Spin conditions in density-matrix bounds: SiCS with Si–C–S at 120°, (4e, 4o)

The model geometry, chosen for the triplet, is linear, with these bond lengths in Å: Si–C 1.75; C–S 1.57. From there the angle Si–C–S is set to 120°. H is the Coulomb Hamiltonian of 4 electrons in the 4 natural orbitals of a CASSCF/cc-pVDZ solution, averaged equally over ³A″ and ¹A″, with 16 inner orbitals (14 a′, 2 a″) kept full. This finite model is defined by its integrals in double precision, and its lower bounds say nothing about the continuum.

Orbitals (Cs labels; main atomic weights):
1 (a″): π(C–S); S 3p 51%, C 2p 40%
2 (a″): mixed π; Si 3p 70%, S 3p 26%
3 (a′): in-plane π*(C–S); C 2p 54%, S 3p 31%
4 (a″): π*(Si–C, C–S); C 2p 54%, S 3p 23%

The determinant Φ with occupations |2110⟩ and unpaired spins up lies at −724.2006 hartree. E is H's lowest triplet eigenvalue, in millihartree (mEh) from there, and −E will be called the correlation energy. How much does each way of imposing the spin tighten the lower bound, and can the bounds order the triplet and the singlet of this H?

Energy bounds are rounded outwards (lower ones down, upper ones up). The gaps and percentages that follow come from the printed numbers, and are rounded up where marked ≤.

⟨H⟩ is linear in the one- and two-electron density matrices (the moments), so its minimum under conditions that every state obeys is a lower bound, here certified in interval arithmetic. The minimizing moments are called the optimum. With annihilators a, occupations n = a†a and their total N, ⟨B†B⟩ ≥ 0 for any linear combination B of monomials aa (D), a†a† (Q) or a†a (G). For aaa (T1) or a†aa (T2), the three-electron terms cancel in ⟨B†B + BB†⟩ ≥ 0. T2′ is ⟨B†B + CC†⟩ ≥ 0, where C is of type a†aa and B adds single annihilators to it.

Full CI (9 ³A″ functions) gives a state Ψ with the leading weights |2110⟩ 0.9538, |1111⟩ 0.0226, |0112⟩ 0.0193, |0211⟩ 0.0039, |2011⟩ 0.0002 and occupations 1.931, 1.004, 1.000, 0.065. Ψ proves E ≤ −23.585 and is numerically exact, so a lower bound's gap to that is its own slack. The lowest singlet (¹A″, led by |2110⟩ 0.948, |1111⟩ 0.026) is at most −15.599 and the lowest quintet (⁵A″, led by |1111⟩ 1.00) is at most 161.7.

With only ⟨X(N − 4)⟩ = 0, for X = 1 or a†a, every spin is admitted. ⟨X(S_z − 1)⟩ = 0 admits every S ≥ 1. ⟨S²⟩ = 2 on spin-averaged moments admits mixtures, such as 2/3 singlet and 1/3 quintet (2/3×0 + 1/3×6 = 2). Those trial states give 2/3×(−15.599) + 1/3×161.7 ≈ 43.5, which is above E, so this mixture does no harm. One can also fix ⟨S²⟩ together with any S_z of the triplet. In the top component, S_z = 1, which is Ψ's and has 3 ↑ and 1 ↓ electrons, ⟨S₋S₊⟩ = 2 − 1×2 = 0, so ⟨XS₊⟩ = 0 as well.

Lower bounds on E, with gaps over the correlation energy:
imposed | moments | DQG | DQG+T1 | DQG+T1+T2′ | seconds | ⟨S²⟩ at DQG
no spin | 53 | −27.64 (17%) | −23.976 (1.7%) | −23.586 (≤ 0.0043%) | 0.02/0.02/0.07 | 1.95
S², averaged | 53 | −27.48 (17%) | −23.960 (1.6%) | −23.586 (≤ 0.0043%) | 0.02/0.02/0.05 | 2.00
S_z = 1 alone | 114 | −23.586 (≤ 0.0043%) | −23.586 (≤ 0.0043%) | −23.586 (≤ 0.0043%) | 0.02/0.04/0.09 | 2.00
S², S_z = 0 | 114 | −26.05 (10%) | −23.586 (≤ 0.0043%) | −23.586 (≤ 0.0043%) | 0.03/0.03/0.09 | 2.00
S², S_z = 1, S₊ | 114 | −23.586 (≤ 0.0043%) | −23.586 (≤ 0.0043%) | −23.586 (≤ 0.0043%) | 0.02/0.03/0.08 | 2.00

The top component closes 99.97% of the averaged DQG gap. In a true triplet, the projection theorem gives that component's n↑, n↓ = n/2 ± 1/2 ⟨s·S⟩ for an orbital with occupation n and spin s. At the DQG optima (uncertified):
orbital | n↑, n↓ in Ψ | top component | averaged n | averaged ⟨s·S⟩ | implied n↑, n↓
1 | 0.974, 0.957 | 0.974, 0.957 | 1.919 | 0.007 | 0.963, 0.956
2 | 0.983, 0.021 | 0.983, 0.021 | 1.006 | 0.954 | 0.980, 0.026
3 | 0.999, 0.001 | 0.999, 0.001 | 0.995 | 1.027 | 1.011, −0.016
4 | 0.044, 0.022 | 0.044, 0.022 | 0.080 | 0.011 | 0.046, 0.035
No triplet has n₃↑ = 1.011 or n₃↓ = −0.016.

With averaged moments, the DQG optimum violates T1, for example on orbitals 1 [π(C–S)], 3 [in-plane π*(C–S)] and 4 [π*(Si–C, C–S)]. For B = a₄↑a₃↓a₁↑ (braces are anticommutators), {B†, B} = n₁↑n₃↓n₄↑ + (1−n₁↑)(1−n₃↓)(1−n₄↑) = 1 − n₁↑ − n₃↓ − n₄↑ + n₁↑n₃↓ + n₁↑n₄↑ + n₃↓n₄↑ has the mean 0.005 in the averaged Ψ, but −0.009 in that optimum.

With averaged moments, the DQG optimum violates T2, for example on orbitals 1 [π(C–S)], 3 [in-plane π*(C–S)] and 4 [π*(Si–C, C–S)]. For B = a†₃↑a₄↑a₁↑, {B†, B} = n₁↑(1−n₃↑)n₄↑ + (1−n₁↑)n₃↑(1−n₄↑) = n₃↑ − n₁↑n₃↑ + n₁↑n₄↑ − n₃↑n₄↑ has the mean 0.005 in the averaged Ψ, but −0.012 in that optimum.

The singlet is bounded with averaged moments and ⟨S²⟩ = 0. With the top component's bounds and the two trial energies, that encloses its height above the triplet.
conditions | singlet ≥ | at least | at most
DQG | −17.599 | −17.599 − (−23.585) = 5.986 | −15.599 − (−23.586) = 7.987
DQG+T1 | −15.600 | −15.600 − (−23.585) = 7.985 | −15.599 − (−23.586) = 7.987
DQG+T1+T2′ | −15.600 | −15.600 − (−23.585) = 7.985 | −15.599 − (−23.586) = 7.987
DQG proves that the triplet is the lower of the two in these orbitals, and the last rung pins the splitting to a width of 0.002, or 0.025% of the trial energies' difference.